The anatomy of a DQG certificate for HI⁻ at 4.1 Å, (9e, 10o)

The bond is stretched from 2.44 to 4.1 Å. H is the Coulomb Hamiltonian of 9 electrons in the 10 natural orbitals of a ²A₁ CASSCF/def2-TZVP (core potential on I) solution, with 9 inner orbitals (4 a₁, 1 a₂, 2 b₁, 2 b₂) kept full. This finite model is defined by its integrals in double precision, and its lower bounds say nothing about the continuum.

Orbitals (C2v labels; outer means beyond the valence shells):
1 (a₁): I 5sσ
2 (a₁): I 5pσ
3 (b₁), 4 (b₂): I 5pπ
5 (a₁): H 1sσ
6 (a₁): outer I dσ
7 (b₁): outer I dπ
8 (a₁): outer I dδ
9 (b₂): outer I dπ
10 (a₂): outer I dδ

The determinant Φ with occupations |2222100000⟩ and unpaired spins up lies at −297.2402 hartree. E is H's lowest doublet eigenvalue, in millihartree (mEh) from there, and −E will be called the correlation energy. Which spin and symmetry blocks of the D, Q and G conditions carry the lower bound, and which squares hold its slack?

Energy bounds are rounded outwards (lower ones down, upper ones up). The gaps and percentages that follow come from the printed numbers, except the channels' shares in Φ and Ψ, which are rounded to add up to 100%.

⟨H⟩ is linear in the one- and two-electron density matrices (the moments), so its minimum under conditions that every state obeys is a lower bound, here certified in interval arithmetic. The minimizing moments are called the optimum. With annihilators a, occupations n = a†a and their total N, ⟨B†B⟩ ≥ 0 for any linear combination B of monomials aa (D), a†a† (Q) or a†a (G). For aaa (T1) or a†aa (T2), the three-electron terms cancel in ⟨B†B + BB†⟩ ≥ 0. T2′ is ⟨B†B + CC†⟩ ≥ 0, where C is of type a†aa and B adds single annihilators to it. The moments are averaged over the doublet (Φ's and Ψ's below, too), and obey the sum rules ⟨S²⟩ = 3/4 and ⟨X(N − 9)⟩ = 0 for X = 1 or a†a. So the 9 electrons form 12 singlet and 24 triplet pairs, and the 11 holes 35/2 and 75/2. The singlet operators are P(p,q) = (a_p↑a_q↓ + a_q↑a_p↓)/√2, P(p,p) = a_p↑a_p↓ and C(p,q) = (a†_p↑a_q↑ + a†_p↓a_q↓)/√2, and the triplets are represented by R(p,q) = a_p↑a_q↑ and M(p,q) = a†_p↑a_q↓. Each condition thus splits into a singlet and a triplet channel, which are matrices with a row for each operator.

Full CI (6,996 ²A₁ functions) gives a state Ψ with the leading weights |2222100000⟩ 0.950, |2211100101⟩ 0.0049, |2121110010⟩ 0.0041, |2112111000⟩ 0.0041, |2022120000⟩ 0.0030, |2211101010⟩ 0.0026 and occupations 1.998, 1.966, 1.966, 1.966, 1.000, 0.021, 0.021, 0.021, 0.021, 0.021. Ψ proves E ≤ −75.645 and is numerically exact, so a lower bound's gap to that is its own slack. DQG gives E ≥ −89.53 in 0.4 s, a gap of 13.885 mEh, or 18% of the correlation energy.

The multipliers found write H − L = Σ w B†B, with L the bound and w ≥ 0 in mEh, up to the sum rules and the spin average. So in Φ the squares add up to −L = 89.53 mEh. These are the largest, with the leading terms of each normalized B (all such details are uncertified).
block | terms of B that annihilate Φ | its other terms | w | ⟨B†B⟩ in Φ | product
G singlet B₁ | 0.53 C(2,7) + 0.52 C(3,8) + 0.52 C(4,10) + … | 0.10 C(8,3) + 0.10 C(10,4) + 0.10 C(7,2) − 0.06 C(6,3) + … | 681 | 0.032 | 21.8
G singlet B₂ | 0.53 C(2,9) + 0.52 C(3,10) − 0.52 C(4,8) + … | −0.10 C(8,4) + 0.10 C(10,3) + 0.10 C(9,2) − 0.06 C(6,4) + … | 681 | 0.032 | 21.8
G singlet A₁ | 0.60 C(2,6) + 0.52 C(3,7) + 0.52 C(4,9) + … | 0.14 C(5,5) + 0.11 C(6,2) + 0.10 C(7,3) + 0.10 C(9,4) − 0.03 C(1,1) + … | 689 | 0.031 | 21.4
Q singlet A₁ | 0.84 P†(1,1) + 0.30 P†(3,3) + 0.30 P†(4,4) + … | 0.05 P†(7,7) + 0.05 P†(9,9) + 0.05 P†(6,6) + 0.05 P†(8,8) + 0.05 P†(10,10) | 562 | 0.015 | 8.43
That is 82% of the sum.

In Ψ they add up to the gap, and the bound would be exact if every B annihilated Ψ. These are the largest there.
block | terms of B that annihilate Φ | its other terms | w | ⟨B†B⟩ in Ψ | product
Q singlet A₁ | 0.84 P†(1,1) + 0.30 P†(3,3) + 0.30 P†(4,4) + … | 0.05 P†(7,7) + 0.05 P†(9,9) + 0.05 P†(6,6) + 0.05 P†(8,8) + 0.05 P†(10,10) | 562 | 0.0013 | 0.731
G singlet A₁ | 0.60 C(2,6) + 0.52 C(3,7) + 0.52 C(4,9) + … | 0.14 C(5,5) + 0.11 C(6,2) + 0.10 C(7,3) + 0.10 C(9,4) − 0.03 C(1,1) + … | 689 | 0.00092 | 0.634
G singlet B₁ | 0.53 C(2,7) + 0.52 C(3,8) + 0.52 C(4,10) + … | 0.10 C(8,3) + 0.10 C(10,4) + 0.10 C(7,2) − 0.06 C(6,3) + … | 681 | 0.00092 | 0.627
G singlet B₂ | 0.53 C(2,9) + 0.52 C(3,10) − 0.52 C(4,8) + … | −0.10 C(8,4) + 0.10 C(10,3) + 0.10 C(9,2) − 0.06 C(6,4) + … | 681 | 0.00092 | 0.627
That is 19% of the sum.

Each channel's share of those two sums, over all its squares before rounding, and the bound without it:
channel | rows | in Φ | in Ψ | E ≥ without it | factor on the gap
D singlet | 55 | 8% | 17% | −96.3 | ×1.49
D triplet | 45 | 1% | 20% | −94.16 | ×1.33
Q singlet | 55 | 12% | 10% | −115.0 | ×2.83
Q triplet | 45 | < 1% | < 1% | −89.53 | ×1.00
G singlet | 100 | 72% | 31% | −426 | ×25.2
G triplet | 100 | 7% | 22% | −99.5 | ×1.72

Without the G singlet, the optimum violates G, for example on orbitals 8, 10 [outer I dδ]. Take B₁ = a†₈↑a₁₀↑ and B₂ = a†₈↓a₁₀↓.
rounded mean of | Ψ | optimum
B₁†B₁ = (1−n₈↑)n₁₀↑ = n₁₀↑ − n₈↑n₁₀↑ | 0.008 | −0.010
B₂†B₂ = (1−n₈↓)n₁₀↓ = n₁₀↓ − n₈↓n₁₀↓ | 0.008 | −0.010
B₁†B₂ = a†₁₀↑a₈↑a†₈↓a₁₀↓ = −a†₈↓a†₁₀↑a₁₀↓a₈↑ | −0.001 | −0.051
The last column's −0.010 for B₁ is already impossible, and the cross term makes it worse. For B = B₁ + B₂, ⟨B†B⟩ = −0.010 − 0.010 − 2×0.051 = −0.122, against 0.014 in Ψ.

Without the Q singlet, the optimum violates Q, for example on orbital 5 [H 1sσ]. For B = a†₅↑a†₅↓, B†B = (1−n₅↑)(1−n₅↓) = 1 − n₅↑ − n₅↓ + n₅↑n₅↓ has the rounded mean 0.000 in Ψ, but −0.080 in that optimum.

Without the G triplet, the optimum violates G, for example on orbital 1 [I 5sσ]. For B = a†₁↑a₁↓, B†B = (1−n₁↑)n₁↓ = n₁↓ − n₁↑n₁↓ has the rounded mean 0.000 in Ψ, but −0.015 in that optimum.

Without the D singlet, the optimum violates D, for example on orbitals 2 [I 5pσ] and 6 [outer I dσ]. Take B₁ = a₂↓a₂↑ and B₂ = a₆↓a₆↑.
rounded mean of | Ψ | optimum
B₁†B₁ = n₂↑n₂↓ | 0.974 | 0.973
B₂†B₂ = n₆↑n₆↓ | 0.004 | −0.001
B₁†B₂ = a†₂↑a†₂↓a₆↓a₆↑ | −0.055 | −0.088
The last column's −0.001 for B₂ is already impossible, and the cross term makes it worse. For B = B₁ + 7B₂, ⟨B†B⟩ = 0.973 − 49×0.001 − 14×0.088 = −0.308, against 0.400 in Ψ.

Without the D triplet, the optimum violates D, for example on orbitals 5 [H 1sσ] and 6 [outer I dσ]. For B = a₆↑a₅↑, B†B = n₅↑n₆↑ has the mean 0.0051 in Ψ, but −0.0017 in that optimum.

Dropping a single symmetry block of G gives these lower bounds, and factors on the gap.
symmetry | rows | singlet | triplet
A₁ | 34 | −213.7 (×9.94) | −97.9 (×1.60)
A₂ | 18 | −92.32 (×1.20) | −89.83 (×1.02)
B₁ | 24 | −198.1 (×8.82) | −91.20 (×1.12)
B₂ | 24 | −198.1 (×8.82) | −91.20 (×1.12)

Adding three-index channels to DQG, one at a time:
added | rows | E ≥ | gap closed | seconds
T1 doublet | 330 | −82.24 | 53% | 1
T1 quartet | 120 | −89.15 | 2.7% | 0.5
T2′ doublet | 1010 | −76.006 | 97% | 6.0
T2′ quartet | 450 | −81.96 | 55% | 1.1
all four | 1910 | −76.006 | 97% | 8.6